A quantum dot of 20 unit cubes in four layers

Layer 1:
· · · ·
· · · ·
A · · ·
B · · ·

Layer 2:
· · · ·
· C · ·
D E · ·
F · · ·

Layer 3:
· · G ·
· H I ·
J K L ·
· · M ·

Layer 4:
· · N ·
· O P ·
Q R S T
· · · ·

Layers are stacked along z, with x to the right and y up the page. Bound the lowest eigenvalue λ of the continuum −∇² in the union of A to T, with ψ = 0 on its surface. How much does λ rise when one cube is removed?

Bounds, including those on each rise, are rounded outwards (lower ones down, upper ones up). Gaps and rises come from the printed bounds.

Enlarging the dot lowers λ, so the enclosing 4×4×4 box gives λ ≥ π²(1/16 + 1/16 + 1/16) ≥ 1.850. The ball of the same volume 20, with a radius just under 1.6839, lies lower too (Faber–Krahn), so λ ≥ π²/1.6839² ≥ 3.480. Along a wall-to-wall chord of length ℓ, the kinetic energy is at least π²/ℓ² per unit probability. Summed over the axis-parallel chords through a point, 1/ℓ² is 1/16 + 1/9 + 1/4 = 61/144 in L, R and S; 1/9 + 1/9 + 1/4 = 17/36 in K; 1/16 + 1/4 + 1/4 = 9/16 in D and I; 1/9 + 1/4 + 1/4 = 11/18 in E, H, O and P; 1/16 + 1/16 + 1 = 9/8 in Q; 1/16 + 1/9 + 1 = 169/144 in J; and no less in A, B, C, F, G, M, N and T. So λ ≥ 61π²/144 ≥ 4.180.

A plane section, which costs at least its own lowest level (certified separately), can replace two of the chords. Each cube then pays for its section and for the chord normal to it.

normal | sections and their lower bounds | a cheapest cube | λ ≥
x | GILMNPS 3.49; CEHKOR 3.56; ABDFJQ 4.69; T 19.73 | S: 3.49 + π²/16 | 4.10
y | ADEJKLQRST 2.66; CHIOP 4.69; BF, GN 12.33; M 19.73 | L: 2.66 + π²/16 | 3.27
z | GHIJKLM, NOPQRST 4.30; CDEF 8.58; AB 12.33 | J: 4.30 + π²/16 | 4.91

The inscribed 2×2×2 box HIKLOPRS gives λ ≤ 3π²/4 ≤ 7.403. A better trial state mixes the normalized ground states of four boxes, each extended by zero: u₁ on HIKLOPRS (2×2×2, level 7.403), u₂ on CEHKOR (1×2×3, level 13.44), u₃ on DEJKQR (2×1×3, level 13.44) and u₄ on GILNPS (1×3×2, level 13.44). Where they overlap, (∫uᵢuⱼ, ∫∇uᵢ·∇uⱼ) is (0.486, 2.94) for u₁u₂ and u₁u₄; (0.154, 0.170) for u₁u₃; (0.360, 2.18) for u₂u₃. These are rounded to the safe side, and ψ = 10u₁ + u₂ + 2u₃ + u₄ has ∫ψ² ≥ 133.04 and ∫|∇ψ|² ≤ 954.06, so λ ≤ 7.172.

Hersch's method gives each shared face its own number p, and adds p∫ψ² over that face to the energy on one side and −p∫ψ² on the other, which changes nothing in total. Each cube then separates into intervals with these Robin coefficients at their ends (∞ at walls), and λ is at least the lowest cube's level. The table gives each interval's two coefficients and its ground state, with rounded constants and coordinates measured within the cube, and adds up the exact levels, each rounded down.

cube | x ends: ground state | y | z | level ≥
A | (∞, ∞): sin(πx) | (0.7, ∞): sin(1.92(1−y)) | (∞, −2.7): sinh(2.67z) | 9.86 + 3.68 − 7.16 = 6.38
B | (∞, ∞): sin(πx) | (∞, −0.7): sin(0.921y) | (∞, −2.2): sinh(2.14z) | 9.86 + 0.84 − 4.58 = 6.12
C | (∞, ∞): sin(πx) | (−0.8, ∞): sin(0.759(1−y)) | (∞, −2.1): sinh(2.03z) | 9.86 + 0.57 − 4.12 = 6.31
D | (∞, −1.3): sinh(0.978x) | (3, ∞): sin(2.46(1−y)) | (2.7, −0.2): sin(1.02z + 0.36) | −0.96 + 6.03 + 1.03 = 6.10
E | (1.3, ∞): sin(2.12(1−x)) | (∞, 0.8): sin(1.96y) | (∞, −1.6): sinh(1.43z) | 4.49 + 3.83 − 2.04 = 6.28
F | (∞, ∞): sin(πx) | (∞, −3): sinh(2.98y) | (2.2, ∞): sin(2.33(1−z)) | 9.86 − 8.91 + 5.41 = 6.36
G | (∞, ∞): sin(πx) | (−2.6, ∞): sinh(2.57(1−y)) | (∞, 0.2): sin(1.69z) | 9.86 − 6.61 + 2.85 = 6.10
H | (∞, 0.3): sin(1.74x) | (−0.4, ∞): sin(1.26(1−y)) | (2.1, 0.2): sin(1.21z + 0.52) | 3.03 + 1.59 + 1.46 = 6.08
I | (−0.3, ∞): sin(1.35(1−x)) | (0.1, 2.6): sin(1.22(1−y) + 0.44) | (∞, 0.2): sin(1.69z) | 1.82 + 1.47 + 2.85 = 6.14
J | (∞, −2.1): sinh(2.03x) | (∞, ∞): sin(πy) | (0.2, 0.3): cos(0.691z − 0.28) | −4.12 + 9.86 + 0.47 = 6.21
K | (2.1, 0.3): sin(1.26x + 0.54) | (∞, 0.4): sin(1.79y) | (1.6, 0.2): cos(1.13z − 0.96) | 1.59 + 3.20 + 1.27 = 6.06
L | (−0.3, ∞): sin(1.35(1−x)) | (3.7, −0.1): sin(1.18y + 0.31) | (∞, 0.2): sin(1.69z) | 1.82 + 1.38 + 2.85 = 6.05
M | (∞, ∞): sin(πx) | (∞, −3.7): sinh(3.70y) | (∞, ∞): sin(πz) | 9.86 − 13.66 + 9.86 = 6.06
N | (∞, ∞): sin(πx) | (−2.4, ∞): sinh(2.36(1−y)) | (−0.2, ∞): sin(1.43(1−z)) | 9.86 − 5.56 + 2.05 = 6.35
O | (∞, −0.3): sin(1.35x) | (−0.1, ∞): sin(1.50(1−y)) | (−0.2, ∞): sin(1.43(1−z)) | 1.82 + 2.26 + 2.05 = 6.13
P | (0.3, ∞): sin(1.74(1−x)) | (−0.1, 2.4): sin(1.06(1−y) + 0.42) | (−0.2, ∞): sin(1.43(1−z)) | 3.03 + 1.12 + 2.05 = 6.20
Q | (∞, −2.4): sinh(2.36x) | (∞, ∞): sin(πy) | (−0.3, ∞): sin(1.35(1−z)) | −5.56 + 9.86 + 1.82 = 6.12
R | (2.4, 0.1): sin(1.19x + 0.46) | (∞, 0.1): sin(1.63y) | (−0.2, ∞): sin(1.43(1−z)) | 1.42 + 2.66 + 2.05 = 6.13
S | (−0.1, 3.7): sin(1.18(1−x) + 0.31) | (∞, 0.1): sin(1.63y) | (−0.2, ∞): sin(1.43(1−z)) | 1.38 + 2.66 + 2.05 = 6.09
T | (−3.7, ∞): sinh(3.70(1−x)) | (∞, ∞): sin(πy) | (∞, ∞): sin(πz) | −13.66 + 9.86 + 9.86 = 6.06

Hence λ ≥ 6.05, set by L, which beats the planes' 4.91. Subdividing tightens this. Each row below uses the optimal p on its grid for the lower bound, and Rayleigh–Ritz with piecewise triquadratic functions for the upper one. Graded parts grow as 1:3:5 from both ends.

parts per side | numbers p | functions | lower | upper | gap/upper | time
1 | 29 | 61 | 6.13 | 6.75 | 9.2% | 10 ms
2 equal | 356 | 835 | 6.32 | 6.65 | 5.0% | 60 ms
4 equal | 3344 | 8359 | 6.46 | 6.62 | 2.4% | 0.8 s
4 graded | 3344 | 8359 | 6.49 | 6.61 | 1.8% | 0.9 s
6 graded | 11844 | 30251 | 6.543 | 6.596 | 0.80% | 11 s

Removing a cube can only raise λ. The same method encloses the new level, here for seven of the cubes, favouring the well-occupied ones, beside the (uncertified) probability that each held before. Rises are measured from [6.543, 6.596].

removed | probability | lower | upper | rise
H | 14% | 9.42 | 9.70 | 42% to 49%
I | 12% | 8.79 | 9.07 | 33% to 39%
J | 0.7% | 6.715 | 6.801 | 1.8% to 4.0%
K | 17% | 9.28 | 9.55 | 40% to 46%
P | 11% | 8.34 | 8.62 | 26% to 32%
R | 12% | 8.74 | 9.08 | 32% to 39%
S, which cuts off T | 9.9% | 8.36 | 8.68 | 26% to 33%